LiBe⁶⁺ at a bond length of 0.8, 2pσ state: a lower bound for an excited state, by cutting at its nodes

An electron moves around two fixed nuclei on the z axis: A, of charge 4, at z = −0.4, and B, of charge 3, at z = 0.4. Its distances are a from A and b from B. In atomic units, without the constant Coulomb energy between A and B,
  H = −∇²/2 + V, with V = −4/a − 3/b.
Use the prolate spheroidal coordinates λ = 5(a + b)/4 and μ = 5(a − b)/4, and let p = λ² − μ², so that λ ≥ 1, −1 ≤ μ ≤ 1 and V = 5μ/(2p) − 35λ/(2p). The eigenfunctions with angular momentum 0 about the axis can be taken to be a function of λ times a function of μ. E is the energy of the one with no nodes in λ and one node in μ, named here by its united-atom limit. Numerically, E ≈ −8.23434 (computed). The task is to prove E ≥ −8.24 without a basis set.

On functions of λ and μ, 0.32p(H + 8.24) acts as the sum of
  L = −(λ² − 1)∂²/∂λ² − 2λ∂/∂λ + 2.6368λ² − 5.6λ and
  M = −(1 − μ²)∂²/∂μ² + 2μ∂/∂μ + 0.8μ − 2.6368μ².
Let F be L's eigenvalue with no nodes, and G be M's with one node. If −8.24 is replaced by a higher energy, F + G falls, because p > 0, and it vanishes at E. So the claim is that F + G ≥ 0. Numerically F ≈ −0.51374 and G ≈ 0.51634, so the two lower bounds can afford to lose 0.00260 between them.

To bound an eigenvalue with n nodes, cut the range at any n points. Vanishing there is n conditions, so by the min–max principle the eigenvalue is at least the lowest of the pieces' own lowest eigenvalues, for functions that vanish at the cuts. Nothing is lost if the cuts are at the true nodes. By Barta's inequality, a piece's lowest eigenvalue is at least the infimum of w = Lφ/φ, or Mφ/φ, for any smooth φ that is positive inside it. Take φ to be exp(−S) times a factor that vanishes at the cuts, with separate coefficients in S on each piece. Each round works on one variable, and first tries moving its cuts, if any are free to move. If there are none, or that wins back too little of the loss, it adds a term instead. The terms to try are drawn at random from a short list, with some constants sized from the computed mean of λ. They are judged by the total over the pieces, since moving the cuts can share out a gain. Optimized values are only computed. The losses come from the printed numbers, as does the final percentage, which is rounded up.

λ needs no cut.
On λ ≥ 1, with φ = exp(−αλ),
  w = −α²(λ² − 1) + (2α − 5.6)λ + 2.6368λ².
The best choice is α ≈ 1.26, for which inf w ≈ −0.673.

First cut μ at the node of the united atom's spherical harmonic, μ = 0.
On −1 ≤ μ ≤ 0, with φ = −μ exp(−αμ),
  w = 2α(1 − μ²)/μ + 2 − α²(1 − μ²) + (0.8 − 2α)μ − 2.6368μ².
The best choice is α ≈ 0.000, for which inf w ≈ −1.44.
On 0 ≤ μ ≤ 1, with φ = μ exp(−αμ),
  w = 2α(1 − μ²)/μ + 2 − α²(1 − μ²) + (0.8 − 2α)μ − 2.6368μ².
The best choice is α ≈ 0.000, for which inf w ≈ 0.16.

Round 1. The bounds lose 0.16 on F and 2.0 on G, so work on G. The lowest piece is −1 ≤ μ ≤ 0. A piece's level rises as it shrinks, so adjust the cut numerically, towards equal bounds. Rounded, the new cut is at μ = −0.2, and inf w on the pieces is −0.52 and −0.59.

Round 2. The bounds lose 0.16 on F and 1.1 on G, so work on G. An attempt to move the cut gains little. The piece whose bound is furthest below its own computed level is −0.2 ≤ μ ≤ 1, where the best S is about 0.21μ, for which w is 2.0, 2.0, 1.6, 0.7 and −0.1 at μ = −0.1, 0.1, 0.4, 0.7 and 0.9. Try another term in S:
  term | inf w on each piece
  1/(2 + μ) | 0.145, 0.539
  ln(2 − μ) | 0.276, 0.448
  1/(2 − μ) | 0.265, 0.362
  μ² | 0.265, 0.597
  μ⁶ | −0.013, 0.028
Keep μ², which has the highest total, so that S = αμ + βμ².

Round 3. The bounds lose 0.16 on F and 0.25 on G, so work on G. The lowest piece is −1 ≤ μ ≤ −0.2. A piece's level rises as it shrinks, so adjust the cut numerically, towards equal bounds. Rounded, the new cut is at μ = −0.26, and inf w on the pieces is 0.5023 and 0.5035.

Round 4. The bounds lose 0.16 on F and 0.014 on G, so work on F. The best S is about 1.26λ, for which w is −0.53, −0.67, −0.11, 7.16 and 44.10 at λ = 1.1, 1.5, 2.2, 4.2 and 8. Try another term in S:
  term | inf w
  1/λ | −0.5618
  ln(2 + λ) | −0.5635
  ln(1 + λ) | −0.5242
Keep ln(1 + λ), so that S = αλ + β ln(1 + λ).

Round 5. The bounds lose 0.010 on F and 0.014 on G, so work on G. An attempt to move the cut gains little. The piece whose bound is furthest below its own computed level is −1 ≤ μ ≤ −0.26, where the best S is about 0.1556μ − 0.237μ², for which w is 0.514, 0.504, 0.536, 0.585 and 0.633 at μ = −0.96, −0.8, −0.63, −0.47 and −0.32. Try another term in S:
  term | inf w on each piece
  μ⁶ | 0.51238, 0.51329
  ln(1 + μ²) | 0.51454, 0.51270
  ln(2 − μ) | 0.51502, 0.51552
Keep ln(2 − μ), which has the highest total, so that S = αμ + βμ² + γ ln(2 − μ).

Round 6. The bounds lose 0.010 on F and 0.0013 on G, so work on F. The best S is about 1.6238λ − 0.792 ln(1 + λ), for which w is −0.515, −0.523, −0.479, −0.189 and 0.547 at λ = 1.1, 1.5, 2.2, 4.2 and 8. Try another term in S:
  term | inf w
  ln(λ) | −0.51524
  λ³ | not tried, as it would send w to −∞ for large λ
  1/(1 + λ) | −0.51377
  λ² | not tried, as it would send w to −∞ for large λ
  1/(2 + λ) | −0.51462
Keep 1/(1 + λ), so that S = αλ + β ln(1 + λ) + γ/(1 + λ).

The bounds are now about −0.51377 and 0.51502, whose sum is safely positive. So it is enough to prove F ≥ −0.5144 and G ≥ 0.5144. On each piece, try subsets of the terms, and keep the fewest that leave room for rounding. Round their coefficients one at a time, optimizing the rest again. With these rounded coefficients, each piece's inequality is one for a polynomial on an interval, and is proved by Bernstein subdivision:
  λ ≥ 1: φ = exp(−S) with S = 1.6228λ − 0.716 ln(1 + λ) + 0.16/(1 + λ) gives w ≥ −0.5144
  −1 ≤ μ ≤ −0.26: φ = (−0.26 − μ) exp(−S) with S = 1.1054μ − 0.093μ² + 2 ln(2 − μ) gives w ≥ 0.5144
  −0.26 ≤ μ ≤ 1: φ = (0.26 + μ) exp(−S) with S = 0.078μ − 0.295μ² − 0.13 ln(2 − μ) gives w ≥ 0.5144
Hence F + G ≥ 0, and E ≥ −8.24, which is within 0.069% of the computed E.